Bounds on the lowest ²B₂ and ⁴B₂ levels of He₂H₃⁴⁺ (zigzag, R = 1.5 bohr)

Three electrons move in the continuum around fixed nuclei: He(1), H(1), H(2), H(3) and He(2) form a planar zigzag with bonds R and angles of 120°, where R = 1.5. In atomic units Ĥ = h₁ + h₂ + h₃ + 1/r₁₂ + 1/r₁₃ + 1/r₂₃, with h = −∇²/2 − 2/r_He(1) − 1/r_H(1) − 1/r_H(2) − 1/r_H(3) − 2/r_He(2). Energies omit the nuclear repulsion, 2·1/1.5 + 2·2/1.5 + 1/2.598 + 2·2/2.598 + 2·2/3.969 + 4/5.196 ≈ 7.702. The point group is C2v, with He(1) at (0, −2.60, −0.21), H(1) at (0, −1.30, 0.54) and H(2) at (0, 0, −0.21) and the others placed by symmetry. In each of the sectors ²B₂ (transforming like y) and ⁴B₂, the levels are E₀ ≤ E₁ ≤ …, with each multiplet counted once. Enclose E₀.

Bounds are rounded outwards (lower ones and ρ down, upper ones up). Percentage gaps come from the printed numbers.

The simplest bound unites the centres. With the hydrogen-like g_A = −∇²/2 − 7/r_A, h = (2/7)g_He(1) + (1/7)g_H(1) + (1/7)g_H(2) + (1/7)g_H(3) + (2/7)g_He(2), so dropping the repulsion and filling each g's shells gives at least −55.125 for doublets (1s² 2s) and −36.75 for quartets (1s 2s 2p). The states of h below −1.07 are counted by the eigenvalues above 1 of its Birman–Schwinger kernel. Expanding that in 1925 Sturmians, with a bound on the rest, shows that eigenvalue number 29 is at most 0.988, so there are only 28: 11×a₁ + 8×b₂ + 5×b₁ + 4×a₂. Gaussian orbitals |i⟩ approximate those, and a₁ + b₂ + a₂ more allow for correlation. Bounds on their residuals prove h ≥ Σ eᵢ|i⟩⟨i| − 1.07(1 − P), where P projects on all 31. These are the main ones used below, with their radius about the centre of charge, their mean inverse distance from each kind of centre (which shows where they sit) and their e:

orbital | √⟨r²⟩ | ⟨1/r_He(1)⟩ | ⟨1/r_H(1)⟩ | ⟨1/r_H(2)⟩ | e
1a₁ | 2.36 | 0.93 | 0.60 | 0.53 | −3.826
1b₂ | 2.51 | 1.02 | 0.55 | 0.43 | −3.785
2a₁ | 1.73 | 0.59 | 0.67 | 1.04 | −3.252
2b₂ | 2.05 | 0.60 | 0.84 | 0.61 | −2.669
3a₁ | 2.0 | 0.40 | 0.62 | 0.73 | −2.384
1b₁ | 2.2 | 0.38 | 0.50 | 0.57 | −2.234
1a₂ | 2.7 | 0.43 | 0.45 | 0.42 | −1.983
4a₁ | 2.6 | 0.39 | 0.42 | 0.63 | −1.837

Without repulsion a configuration has its bare energy, the sum of its e. Bazley's projection restores part of the repulsion: by Cauchy–Schwarz, 1/r₁₂ is at least the operator that is (Q r₁₂ Q)⁻¹ on a set Q of orbital pairs and 0 elsewhere. One use of it is to split Ĥ into pairs, as half the sum of hᵢ + hⱼ + 2/rᵢⱼ. Each term is then above −7.164 (³B₂) as a triplet and −7.164 (¹A₁) as a singlet. That gives (3/4)(−7.164 − 7.164) ≥ −10.746 for doublets, which have on average 3/2 pairs of each kind, and (3/2)(−7.164) ≥ −10.746 for quartets, whose three pairs are all triplets. With the three projected repulsions kept together, a state with an electron outside P is only known to lie above the other two electrons' bound plus that electron's −1.07. That is a ceiling on the bounds, at −7.386 − 1.07 = −8.456 for doublets and −7.384 − 1.07 = −8.454 for quartets. With all pairs in Q, the sectors with the lowest bounds are:

sector | lowest configuration | bare | configurations | E₀ ≥
²B₂ | (1a₁)² 1b₂ | −3.826 − 3.826 − 3.785 = −11.437 | 2586 | −10.156
²A₁ | 1a₁ (1b₂)² | −3.826 − 3.785 − 3.785 = −11.396 | 2594 | −10.078
²B₁ | (1a₁)² 1b₁ | −3.826 − 3.826 − 2.234 = −9.886 | 2370 | −8.887
²A₂ | 1a₁ 1b₂ 1b₁ | −3.826 − 3.785 − 2.234 = −9.845 | 2370 | −8.867
⁴B₂ | 1a₁ 1b₂ 2a₁ | −3.826 − 3.785 − 3.252 = −10.863 | 1158 | −9.850
⁴A₁ | 1a₁ 1b₂ 2b₂ | −3.826 − 3.785 − 2.669 = −10.280 | 1117 | −9.229
⁴A₂ | 1a₁ 1b₂ 1b₁ | −3.826 − 3.785 − 2.234 = −9.845 | 1110 | −8.893
⁴B₁ | 1a₁ 1b₂ 1a₂ | −3.826 − 3.785 − 1.983 = −9.594 | 1110 | −8.637

The next bare energies in ²B₂ are 1a₁ 1b₂ 2a₁ at −10.863, (1a₁)² 2b₂ at −10.321 and 1b₂ (2a₁)² at −10.289. The next bare energies in ⁴B₂ are 1a₁ 1b₂ 3a₁ at −9.995, 1a₁ 2a₁ 2b₂ at −9.747 and 1a₁ 1b₂ 4a₁ at −9.448. With Q limited to pairs of the lowest orbitals (63 s in all), the ceiling and the first two levels' bounds are:

orbitals | ²B₂ ceiling | E₀ ≥ | E₁ ≥ | ⁴B₂ ceiling | E₀ ≥ | E₁ ≥
2 | −8.463 | −10.644 | −10.291 | −8.461 | −10.644 | −9.776
3 | −8.458 | −10.197 | −10.058 | −8.456 | −9.928 | −9.771
4 | −8.457 | −10.188 | −9.770 | −8.455 | −9.871 | −9.770
6 | −8.457 | −10.186 | −9.671 | −8.455 | −9.871 | −9.223
9 | −8.457 | −10.180 | −9.662 | −8.455 | −9.867 | −9.196
13 | −8.456 | −10.166 | −9.651 | −8.454 | −9.856 | −9.028
28 | −8.456 | −10.159 | −9.637 | −8.454 | −9.852 | −9.019
29 | −8.456 | −10.158 | −9.635 | −8.454 | −9.851 | −9.019
31 | −8.456 | −10.156 | −9.633 | −8.454 | −9.850 | −9.017

For a normalized ψ of K symmetrized correlated Gaussians, λ = ⟨Ĥ⟩ is an upper bound and r = (Ĥ − λ)ψ is the residual. If λ < ρ ≤ E₁, then (Ĥ − E₀)(Ĥ − ρ) ≥ 0, which gives Temple's E₀ ≥ λ − ‖r‖²/(ρ − λ). Even with half its kinetic energy, h is certified to stay above −7.6. So with T the electrons' kinetic energy and any s > 0, Ĥ + c ≥ (T + s)/2 for c = 22.8 + s/2. Dividing the product by Ĥ + c discounts the residual's short wavelengths, and gives the weighted bound E₀ ≥ λ − μ(ρ + c)/(ρ − λ) for a certified μ ≥ 2⟨r|(T + s)⁻¹|r⟩. Both norms are rounded up far enough to cover the rounding of λ.

²B₂ has ρ = −9.633, s = 5 and c = 25.3:

K | λ | ‖r‖² | μ | Temple's bound | weighted bound | seconds
2 | −9.599 | 9.22 | 0.447 | no bound | no bound | 0.2
4 | −9.827 | 8.21 | 0.249 | −52.2 | −29.936 | 0.4
8 | −9.951 | 7.44 | 0.161 | −33.4 | −17.884 | 1.1
16 | −10.023 | 5.95 | 0.0849 | −25.3 | −13.434 | 2.6
32 | −10.059 | 3.87 | 0.0328 | −19.15 | −11.266 | 7.0
64 | −10.073 | 2.33 | 0.0116 | −15.37 | −10.487 | 22
128 | −10.077 | 1.31 | 0.00317 | −13.03 | −10.189 | 95

In the last row ρ − λ = 0.444, so the weighted bound subtracts 0.00317·15.667/0.444 ≤ 0.112.

⁴B₂ has ρ = −9.017, s = 5 and c = 25.3:

K | λ | ‖r‖² | μ | Temple's bound | weighted bound | seconds
2 | −9.587 | 9.58 | 0.280 | −26.4 | −17.586 | 0.3
4 | −9.692 | 6.70 | 0.136 | −19.62 | −12.973 | 0.5
8 | −9.766 | 5.50 | 0.0765 | −17.11 | −11.430 | 1.2
16 | −9.797 | 3.72 | 0.0297 | −14.57 | −10.418 | 2.9
32 | −9.810 | 2.27 | 0.0109 | −12.68 | −10.034 | 7.8
64 | −9.8155 | 1.22 | 0.00292 | −11.35 | −9.8751 | 29
128 | −9.8166 | 0.723 | 0.000768 | −10.721 | −9.8323 | 95

In the last row ρ − λ = 0.7996, so the weighted bound subtracts 0.000768·16.283/0.7996 ≤ 0.0157.

Here are the lower bounds together. In brackets is each one's gap to the best upper bound, relative to the ionization energy (the ion's ground energy, from a separate trial function, less this level's upper bound: −7.371 + 10.077 = 2.706 for ²B₂) and the mean electron repulsion (1.010 for ⁴B₂).

method | ²B₂ | ⁴B₂
united centres | −55.125 (1665%) | −36.75 (2667%)
bare | −11.437 (50%) | −10.863 (104%)
pairs | −10.746 (25%) | −10.746 (92%)
Bazley, 31 orbitals | −10.156 (2.9%) | −9.850 (3.3%)
Temple | −13.03 (109%) | −10.721 (90%)
weighted | −10.189 (4.1%) | −9.8323 (1.6%)
E₀ ∈ | [−10.156, −10.077] | [−9.8323, −9.8166]

⁴B₂ − ²B₂ is in [0.2447, 0.3394], and the first row whose bound on ⁴B₂ proves that order is "Bazley, 31 orbitals". Adding at least 7.702 for the centres puts ²B₂ above −2.454, at least 2.393 above separated ground-state He + He⁺ + H⁺ + H⁺ + H⁺ (at most −(2 − 5/16)² − 2 ≤ −4.847, by a screened 1s² trial function). Adding at least 7.702 for the centres puts ⁴B₂ above −2.131, at least 2.369 above separated ground-state He⁺ + He⁺ + H + H⁺ + H⁺ (−2 − 2 − 1/2 = −4.5). With only ²A₁ ≥ −10.078 from Bazley's projection, this does not prove ²B₂ to be the lowest doublet. The lowest quartet is ⁴B₂, as the same methods give ⁴A₁ ≥ −9.229, ⁴A₂ ≥ −8.893 and ⁴B₁ ≥ −8.637. The last trial functions have these means, which are not bounds (Σ runs over the electrons or their pairs, and equivalent centres are averaged):

state | kinetic energy | r₁₂ | Σ1/rᵢⱼ | Σ1/r_He(1) | Σ1/r_H(1) | Σ1/r_H(2)
²B₂ | 4.493 | 3.52 | 1.192 | 2.623 | 1.789 | 1.695
⁴B₂ | 4.983 | 3.54 | 1.010 | 2.574 | 1.768 | 1.977